The first gap of a non-separable two-dimensional optical lattice, without searching the zone

An atom in the infinite continuum has H = −(∂x² + 0.75∂y²) + V, of period 2π in each coordinate, with

V = −0.5 C₁ − 0.4 C₂ − 0.1 C₃ + 0.1 C₄
C₁ = cos x
C₂ = cos y
C₃ = cos 2y
C₄ = cos x cos 2y

All quantities are dimensionless, and Eₙ(k) is the nth Bloch level. Bound Δ = min E₂(k) − max E₁(k).

Bounds are rounded outwards (lower ones down, upper ones up). Percentages and bounds on Δ come from the printed numbers.

First compare with separable potentials. For factors in [−1, 1], a product falls short of 1 by at most the sum of their shortfalls, and is at most the mean of their squares. Both bounds are exact at the origin:

−1 + cos x + cos 2y ≤ C₄ ≤ 1/2 + (1/4) cos 2x + (1/4) cos 4y
V ≥ V₋ = −0.1 − 0.4 cos x − 0.4 cos y
V ≤ V₊ = 0.05 − 0.5 cos x + 0.025 cos 2x − 0.4 cos y − 0.1 cos 2y + 0.025 cos 4y

Their bands are sums of one-dimensional bands, whose edges are periodic or antiperiodic levels. Leaving out the constants:

axis | V₋: band 1 starts above | V₋: band 2 starts above | V₊: band 1 ends below
x | −0.076 | 0.427 | −0.024
y | −0.097 | 0.357 | −0.049

So E₁ ≤ 0.05 − 0.024 − 0.049 = −0.023 and, exciting along y, E₂ ≥ −0.1 − 0.076 + 0.357 = 0.181. That proves Δ ≥ 0.204.

Next put walls at x, y = ±π. Every Bloch state is allowed by free (Neumann) walls, and every state within hard (Dirichlet) walls obeys any Bloch condition. So at all k, E₂ is at least the second free level N₂, and E₁ at most the first hard level D₁. The box's states separate by parity. Term by term V ≥ −(0.5×1 + 0.4×1 + 0.1×1 + 0.1×1) = −1.1, and subdividing the cell proves V ≥ v = −0.901.

The factor cosⁿ(x/2) vanishes on the walls, and has ⟨−∂x²⟩ = n²/(8n − 4) and ⟨cos hx⟩ = n!²/[(n − h)!(n + h)!]. The product with n = 1 and 2 has kinetic energy 1/4 + 1/4, and ⟨C₁⟩ = 1/2, ⟨C₂⟩ = 2/3, ⟨C₃⟩ = 1/6 and ⟨C₄⟩ = 1/12. So D₁ ≤ −0.025, which with the bound from V₋ gives Δ ≥ 0.206.

N₂ is the least of the second all-even free level and the other parities' lowest ones. To see how one is bounded, take the lowest that is odd only in y.

function | kinetic energy t | mean square
f₁ = sin(y/2) | 0.1875 | 1/2
f₂ = cos x sin(y/2) | 1.1875 | 1/4
f₃ = sin(3y/2) | 1.6875 | 1/2
f₄ = cos x sin(3y/2) | 2.6875 | 1/4
f₅ = cos 2x sin(y/2) | 4.1875 | 1/4
f₆ = sin(5y/2) | 4.6875 | 1/2
f₇ = cos 2x sin(3y/2) | 5.6875 | 1/4
f₈ = cos x sin(5y/2) | 5.6875 | 1/4
f₉ = cos 2x sin(5y/2) | 8.6875 | 1/4

C₁f₁ = f₂
C₂f₁ = −(1/2) f₁ + (1/2) f₃
C₃f₁ = −(1/2) f₃ + (1/2) f₆
C₄f₁ = −(1/2) f₄ + (1/2) f₈
Vf₁ = 0.2 f₁ − 0.5 f₂ − 0.15 f₃ − 0.05 f₄ − 0.05 f₆ + 0.05 f₈
C₁f₂ = (1/2) f₁ + (1/2) f₅
C₂f₂ = −(1/2) f₂ + (1/2) f₄
C₃f₂ = −(1/2) f₄ + (1/2) f₈
C₄f₂ = −(1/4) f₃ + (1/4) f₆ − (1/4) f₇ + (1/4) f₉
Vf₂ = −0.25 f₁ + 0.2 f₂ − 0.025 f₃ − 0.15 f₄ − 0.25 f₅ + 0.025 f₆ − 0.025 f₇ − 0.05 f₈ + 0.025 f₉

Orthogonal to f₁ and f₂, H ≥ t + v ≥ 1.6875 − 0.901 = 0.7865. So E = 0.22 is a lower bound if the Schur complement of H − E on f₁ and f₂ is nonnegative. Each other function lowers that by at most the product of its couplings over t + v − E, which leaves 1/2 × [[a, b], [b, c]], with
a = 0.1675 − 0.0225/0.5665 − 0.00125/1.5665 − 0.0025/3.5665 − 0.00125/4.5665 ≥ 0.126
c = 0.58375 − 0.000625/0.5665 − 0.01125/1.5665 − 0.03125/3.0665 − 0.000625/3.5665 − 0.0015625/4.5665 − 0.0003125/7.5665 ≥ 0.564
|b| = |−0.25 − 0.00375/0.5665 − 0.00375/1.5665 + 0.00125/3.5665 + 0.00125/4.5665| ≤ 0.259
As a > 0 and ac ≥ b², this level is at least 0.22. That is above the 0.181 from V₋.

In large bases of sines and cosines, Ritz's method and a Schur complement, with V ≥ −0.901 on the omitted functions, give:

walls | first function | its energy | lowest level | second level
free | 1 | 0 | [−0.216, −0.215] | [0.689, 0.690]
free | sin(y/2) | 0.3875 | [0.25042, 0.25043] | –
free | sin(x/2) | 0.5 | [0.354, 0.355] | –
free | sin(x/2) sin(y/2) | 0.8875 | [0.836, 0.837] | –
hard | cos(x/2) cos(y/2) | −0.0125 | [−0.06867, −0.06866] | –

So N₂ ≥ 0.25042, from the sin(y/2) level, D₁ ≤ −0.06866, and Δ ≥ 0.31908. Conversely, E₂ ≤ 0.25043 at k = (0, 1/2) and E₁ ≥ −0.06867 at (1/2, 1/2), so Δ ≤ 0.31910. Reflected in the walls, a box's states are Bloch states, and here the walls lose nothing within the precision. Smaller bases, with at least one function for each level, fall short of that upper bound on Δ as follows.

kinetic energy up to | free functions | N₂ ≥ | D₁ ≤ | Δ ≥ | relative shortfall | time
1 | 7 | −0.04 | −0.01 | −0.03 | 109% | 26 ms
2.5 | 13 | 0.2461 | −0.0677 | 0.3138 | 1.7% | 52 ms
5 | 24 | 0.25040 | −0.06851 | 0.31891 | 0.060% | 23 ms
10 | 44 | 0.25042 | −0.06866 | 0.31908 | 0.0063% | 19 ms

Moving one pair of walls to 0 and 2π gives N₂ ≥ −0.128 and D₁ ≤ 0.409 for x; N₂ ≥ −0.158 and D₁ ≤ 0.335 for y. Each of these fails to separate the bands.